A particle in a polyiamond of 43 triangles

▲A ▼B ▲C ▼D ▲E ·· ▲F ·· ··
▼G ▲H ▼I ▲J ▼K ▲L ▼M ▲N ▼O
·· ▼P ▲Q ▼R ▲S ▼T ▲U ▼V ▲W
·· ▲X ▼Y ▲Z ▼a ▲b ▼c ▲d ··
▲e ▼f ▲g ▼h ▲i ▼j ▲k ·· ··
▼l ▲m ▼n ▲o ▼p ▲q ·· ·· ··

These equilateral triangles of side 1 are joined along their common edges. Bound the lowest eigenvalue λ₁ of the continuum −∇² with hard walls. Where is the particle?

Bounds are rounded outwards (lower ones down, upper ones up), and the tabulated levels μ are rounded down. Gaps come from the printed bounds.

The area is 43√3/4, so Faber–Krahn gives λ₁ ≥ 0.9757. Along the three lattice directions, chord lengths ℓ are at most (6, 6, 4) in Z and h; (5, 5, 5) in J; (6, 5, 4) in L, Q, S, Y, a and i. Each chord costs at least π²/ℓ², |∇ψ|² is 2/3 of the three squared derivatives' sum, and no triangle, listed or not, has a smaller Σ1/ℓ² than the first, so λ₁ ≥ (2π²/3)(1/36 + 1/36 + 1/16) ≥ 0.7767.

Crouzeix–Raviart functions are linear on each triangle and match only at edge midpoints. Their lowest level μ obeys μu = 16u − 4s, where s sums u over the other edges of an edge's two triangles. By Collatz–Wielandt, the largest s/u for any positive u on the 53 inner edges bounds μ from below:

edge | u | s | s/u ≤
AB | 7 | 8 + 17 = 25 | 3.572
AG | 8 | 7 + 21 = 28 | 3.500
BC | 17 | 7 + 19 + 37 = 63 | 3.706
CD | 19 | 17 + 37 + 16 = 70 | 3.685
CI | 37 | 17 + 19 + 40 + 61 = 137 | 3.703
DE | 16 | 19 + 40 = 59 | 3.688
EK | 40 | 16 + 67 + 66 = 149 | 3.725
FM | 26 | 57 + 39 = 96 | 3.693
GH | 21 | 8 + 40 + 29 = 77 | 3.667
HI | 40 | 37 + 21 + 29 + 61 = 148 | 3.700
HP | 29 | 21 + 40 + 47 = 108 | 3.725
IJ | 61 | 37 + 40 + 67 + 81 = 225 | 3.689
JK | 67 | 40 + 61 + 81 + 66 = 248 | 3.702
JR | 81 | 61 + 67 + 78 + 95 = 301 | 3.717
KL | 66 | 40 + 67 + 57 + 80 = 244 | 3.697
LM | 57 | 26 + 66 + 80 + 39 = 211 | 3.702
LT | 80 | 66 + 57 + 95 + 80 = 298 | 3.725
MN | 39 | 26 + 57 + 21 + 39 = 143 | 3.667
NO | 21 | 39 + 39 = 78 | 3.715
NV | 39 | 39 + 21 + 57 + 26 = 143 | 3.667
PQ | 47 | 29 + 78 + 67 = 174 | 3.703
QR | 78 | 81 + 47 + 67 + 95 = 290 | 3.718
QY | 67 | 47 + 78 + 47 + 76 = 248 | 3.702
RS | 95 | 81 + 78 + 95 + 99 = 353 | 3.716
ST | 95 | 80 + 95 + 99 + 80 = 354 | 3.727
Sa | 99 | 95 + 95 + 91 + 87 = 368 | 3.718
TU | 80 | 80 + 95 + 57 + 65 = 297 | 3.713
UV | 57 | 39 + 80 + 65 + 26 = 210 | 3.685
Uc | 65 | 80 + 57 + 68 + 36 = 241 | 3.708
VW | 26 | 39 + 57 = 96 | 3.693
XY | 47 | 67 + 29 + 76 = 172 | 3.660
Xf | 29 | 47 + 21 + 39 = 107 | 3.690
YZ | 76 | 67 + 47 + 91 + 77 = 282 | 3.711
Za | 91 | 99 + 76 + 77 + 87 = 339 | 3.726
Zh | 77 | 76 + 91 + 58 + 62 = 287 | 3.728
ab | 87 | 99 + 91 + 68 + 65 = 323 | 3.713
bc | 68 | 65 + 87 + 65 + 36 = 253 | 3.721
bj | 65 | 87 + 68 + 54 + 32 = 241 | 3.708
cd | 36 | 65 + 68 = 133 | 3.695
ef | 21 | 29 + 8 + 39 = 76 | 3.620
el | 8 | 21 + 7 = 28 | 3.500
fg | 39 | 29 + 21 + 58 + 37 = 145 | 3.718
gh | 58 | 77 + 39 + 37 + 62 = 215 | 3.707
gn | 37 | 39 + 58 + 18 + 21 = 136 | 3.676
hi | 62 | 77 + 58 + 54 + 42 = 231 | 3.726
ij | 54 | 65 + 62 + 42 + 32 = 201 | 3.723
ip | 42 | 62 + 54 + 22 + 18 = 156 | 3.715
jk | 32 | 65 + 54 = 119 | 3.719
lm | 7 | 8 + 18 = 26 | 3.715
mn | 18 | 37 + 7 + 21 = 65 | 3.612
no | 21 | 37 + 18 + 22 = 77 | 3.667
op | 22 | 42 + 21 + 18 = 81 | 3.682
pq | 18 | 42 + 22 = 64 | 3.556

So μ ≥ 16 − 4×41/11 = 12/11, from Zh. Liu's bound 1/λ₁ ≤ 1/μ + (0.1893h)² allows for what such functions miss on triangles of side h. With h = 1 it gives λ₁ ≥ 1.049. From above, take a continuous piecewise linear ψ with these values on the lattice with h = 1/2, where dots lie on the wall:

     ·   ·   ·   ·   ·       ·
   ·   2   4   5   4   ·   ·   ·
 ·   2   6   8   9   7   ·   2   ·   ·   ·
   ·   4   9  13  14  11   8   5   2   ·
     ·   7  13  17  17  14  10   5   ·
       ·   9  17  20  19  14   7   2   ·
         ·  13  19  20  16   9   ·   ·   ·
       ·   9  16  19  16  10   4   ·
     ·   6  12  16  15  10   ·   ·   ·
   ·   4   9  12  12   9   3   ·
 ·   2   5   8   8   6   ·   ·   ·
   ·   2   3   4   4   2   ·
     ·   ·   ·   ·   ·   ·   ·

With Σψ² = 7287 and Σψψ′ = 19865 over neighbouring pairs, λ₁ ≤ 32(21861 − 19865)/(21861 + 19865) ≤ 1.531. On finer meshes, the same two methods give:

h | edges | μ | lower | upper | gap/upper | time
1/2 | 235 | 1.3055 | 1.290 | 1.519 | 15% | 10 ms
1/4 | 986 | 1.362 | 1.357 | 1.444 | 6.0% | 20 ms
1/8 | 4036 | 1.3844 | 1.383 | 1.418 | 2.5% | 60 ms
1/16 | 16328 | 1.3936 | 1.393 | 1.407 | 1.0% | 0.7 s (also bounding λ₂ to λ₅)

Given λ₂ ≥ 2.57 from the last mesh, Lehmann–Goerisch with 3501 quartic functions narrows this to 1.400105 ≤ λ₁ ≤ 1.400174.

From the largest down, the probabilities in the best trial state, and in brackets those of the Crouzeix–Raviart eigenvector at h = 1 (both uncertified), are S 10.2% (9.3%), a 9.2% (8.6%), R 8.5% (7.1%), Z 7.6% (6.7%), T 7.0% (7.2%), J 5.6% (4.7%), h 4.7% (4.3%), b 4.7% (5.5%), Q 4.6% (4.2%), Y 4.4% (4.0%), L 3.8% (4.5%), U 3.5% (4.5%) and the other 31 together 26.2% (29.4%).